Intermediate Hamiltonians for the Lorentzian-screened Coulomb potential

In the continuum in three dimensions, H = −½∇² + V(r) in atomic units, with V(r) = −1/(r(1 + 0.02r²)). Bound the lowest level E with ℓ = 0 and with ℓ = 1, by splitting off a solvable Coulomb Hamiltonian H₀ and projecting the rest on N functions. Errors, in brackets, are relative to the binding energy.

Bounds are rounded outwards (lower ones down, upper ones up), and the Sturmians' κ and Z in the safe direction. Errors come from the printed numbers.

Write H = H₀ + W with W > 0. By Cauchy–Schwarz, W ≥ Σ|i⟩(B⁻¹)ᵢⱼ⟨j| for any N functions, where Bᵢⱼ = ⟨i|1/W|j⟩. Bazley takes H₀'s lowest eigenstates, so the levels are bounded below by those of an N×N matrix, but capped at the first level of H₀ that is left out. Ritz's upper bound uses ⟨i|W|j⟩ in place of B⁻¹. Integrals and eigenvalues are enclosed in interval arithmetic, and errors are measured from the middle of a validated node count's interval. The tables give that matrix's lowest eigenvalue, the cap, and the resulting bounds.

For ℓ = 0, −0.47283432 < E < −0.47283431, and the next level is between −0.061662 and −0.061661. The base potential −1.05/r leaves W = (1.05 − 50/(50 + r²))/r. H₀'s levels begin −0.55125, −441/3200 and −49/800, and its first two reduced radial functions are r e^(−21r/20) and (1 − 21r/40)r e^(−21r/40). In the first, ⟨1/W⟩ ≈ 13.9160543, whose inverse 0.0718594 replaces ⟨W⟩ ≈ 0.0788618. For N = 2, with normalized functions, B ≈ [[13.91605, −0.3087446], [−0.3087446, 13.27873]] and B⁻¹ ≈ [[0.0718966, 0.00167167], [0.00167167, 0.0753473]].
N | matrix's lowest | cap | lower | Ritz | lower, next level
1 | −0.47939 | −441/3200 | −0.4794 (1.4%) | −0.47238 (0.096%) | −0.1379 (124%)
2 | −0.47936 | −49/800 | −0.4794 (1.4%) | −0.47242 (0.088%) | −0.06246 (1.3%)
3 | −0.47935 | −441/12800 | −0.4794 (1.4%) | −0.47243 (0.086%) | −0.06246 (1.3%)
4 | −0.47934 | −0.02205 | −0.4794 (1.4%) | −0.47243 (0.086%) | −0.06246 (1.3%)
6 | −0.47934 | −9/800 | −0.4794 (1.4%) | −0.47244 (0.083%) | −0.06246 (1.3%)

Bound Coulomb states are not complete, but the Sturmians Sₙ, which are r e^(−κr) times Laguerre polynomials orthonormal in the weight 1/r, are. With a base −Z/r, they make H₀ + ½κ² diagonal, with entries κ(n + 1) − Z for n = 0, 1, …. Projecting W on Sₙ/r then proves E ≥ −½κ² if that diagonal plus B⁻¹ is positive, and no omitted entry is negative. Any Z ≥ 1 keeps W positive, and Z is taken about as large as the omitted entries allow. The Ritz column uses its own κ, at which −½κ² is its result. For N = 1, κ = 0.972499 and Z = 1.94 give the entries −0.967501 and 0.004998, and B⁻¹ ≈ 0.96750144 lifts the first to 4.4×10⁻⁷. For N = 2, κ = 0.9724578 and Z = 2.9 give the entries −1.9275422, −0.9550844 and 0.0173734. Then B ≈ [[0.5186250855, 0.009642767012], [0.009642767012, 0.5010068060]], and the sum [[0.001323199, −0.03712445], [−0.03712445, 1.041611]] has determinant 3.4×10⁻⁸.
N | κ | Z | lower | Sturmian Ritz | time
1 | 0.972499 | 1.94 | −0.472878 (0.0092%) | −0.4713 (0.32%) | 50 ms
2 | 0.9724578 | 2.9 | −0.4728371 (0.00059%) | −0.472801 (0.0070%) | 0.1 s
From below, one Sturmian beats the best result with six bound states.

For ℓ = 1, −0.06537735 < E < −0.06537734, and the next level is between −0.001518 and −0.001517. With the base −1.05/r, H₀'s levels begin −441/3200, −49/800 and −441/12800, and its first two reduced radial functions are r²e^(−21r/40) and (1 − 7r/40)r²e^(−7r/20). In the first, ⟨1/W⟩ ≈ 13.8586, whose inverse 0.0721574 replaces ⟨W⟩ ≈ 0.0725711. For N = 2, with normalized functions, B ≈ [[13.8586, 0.133754], [0.133754, 15.9304]] and B⁻¹ ≈ [[0.0721632, −0.000605893], [−0.000605893, 0.0627781]].
N | matrix's lowest | cap | lower | Ritz | lower, next level
1 | −0.065655 | −49/800 | −0.06566 (0.43%) | −0.06524 (0.21%) | −0.0613 (3940%)
2 | −0.065655 | −441/12800 | −0.06566 (0.43%) | −0.06524 (0.21%) | −0.0345 (2170%)
3 | −0.065649 | −0.02205 | −0.06565 (0.42%) | −0.06526 (0.18%) | −0.0221 (1360%)
4 | −0.065645 | −49/3200 | −0.06565 (0.42%) | −0.06527 (0.16%) | −0.0154 (915%)
6 | −0.06564003 | −441/51200 | −0.06565 (0.42%) | −0.065279 (0.15%) | −0.00862 (468%)

The deeper base −1.1/r, tuned for N = 6, has the levels −0.15125, −121/1800 and −121/3200. In its lowest state, ⟨1/W⟩ ≈ 11.6727, whose inverse 0.0856700 replaces ⟨W⟩ ≈ 0.0859667. For N = 2, with normalized functions, B ≈ [[11.6727, −0.341256], [−0.341256, 14.3695]] and B⁻¹ ≈ [[0.0857295, 0.00203596], [0.00203596, 0.0696402]].
N | matrix's lowest | cap | lower | Ritz | lower, next level
1 | −0.065580 | −121/1800 | −0.0673 (2.9%) | −0.065283 (0.14%) | −0.0673 (4330%)
2 | −0.065581 | −121/3200 | −0.06559 (0.33%) | −0.065356 (0.033%) | −0.0379 (2400%)
3 | −0.065581 | −0.0242 | −0.06559 (0.33%) | −0.065357 (0.031%) | −0.0242 (1490%)
4 | −0.065581 | −121/7200 | −0.06559 (0.33%) | −0.065357 (0.031%) | −0.0169 (1010%)
6 | −0.065581 | −121/12800 | −0.06559 (0.33%) | −0.065357 (0.031%) | −0.00946 (523%)
The cap sets the lower bound on E at N = 1.

With Sturmians, the entries are κ(n + 2) − Z. For N = 1, κ = 0.3715 and Z = 1.11 give the entries −0.367 and 0.0045, and B⁻¹ ≈ 0.367041 lifts the first to 0.000041. For N = 2, κ = 0.36226 and Z = 1.44 give the entries −0.71548, −0.35322 and 0.00904. Then B ≈ [[1.33798474, 0.309008323], [0.309008323, 1.23041738]], and the sum [[0.07793147, −0.1992582], [−0.1992582, 0.5095543]] has determinant 6.5×10⁻⁶.
N | κ | Z | lower | Sturmian Ritz | time
1 | 0.3715 | 1.11 | −0.0691 (5.7%) | −0.0288 (56%) | 70 ms
2 | 0.36226 | 1.44 | −0.06562 (0.37%) | −0.0612 (6.4%) | 0.2 s
3 | 0.361644 | 1.8 | −0.065394 (0.025%) | −0.06490 (0.73%) | 0.3 s
4 | 0.361616 | 2.1 | −0.0653831 (0.0088%) | −0.065349 (0.043%) | 0.4 s
6 | 0.361603 | 2.8 | −0.0653784 (0.0016%) | −0.0653714 (0.0091%) | 0.7 s
From below, three Sturmians beat the best result with six bound states.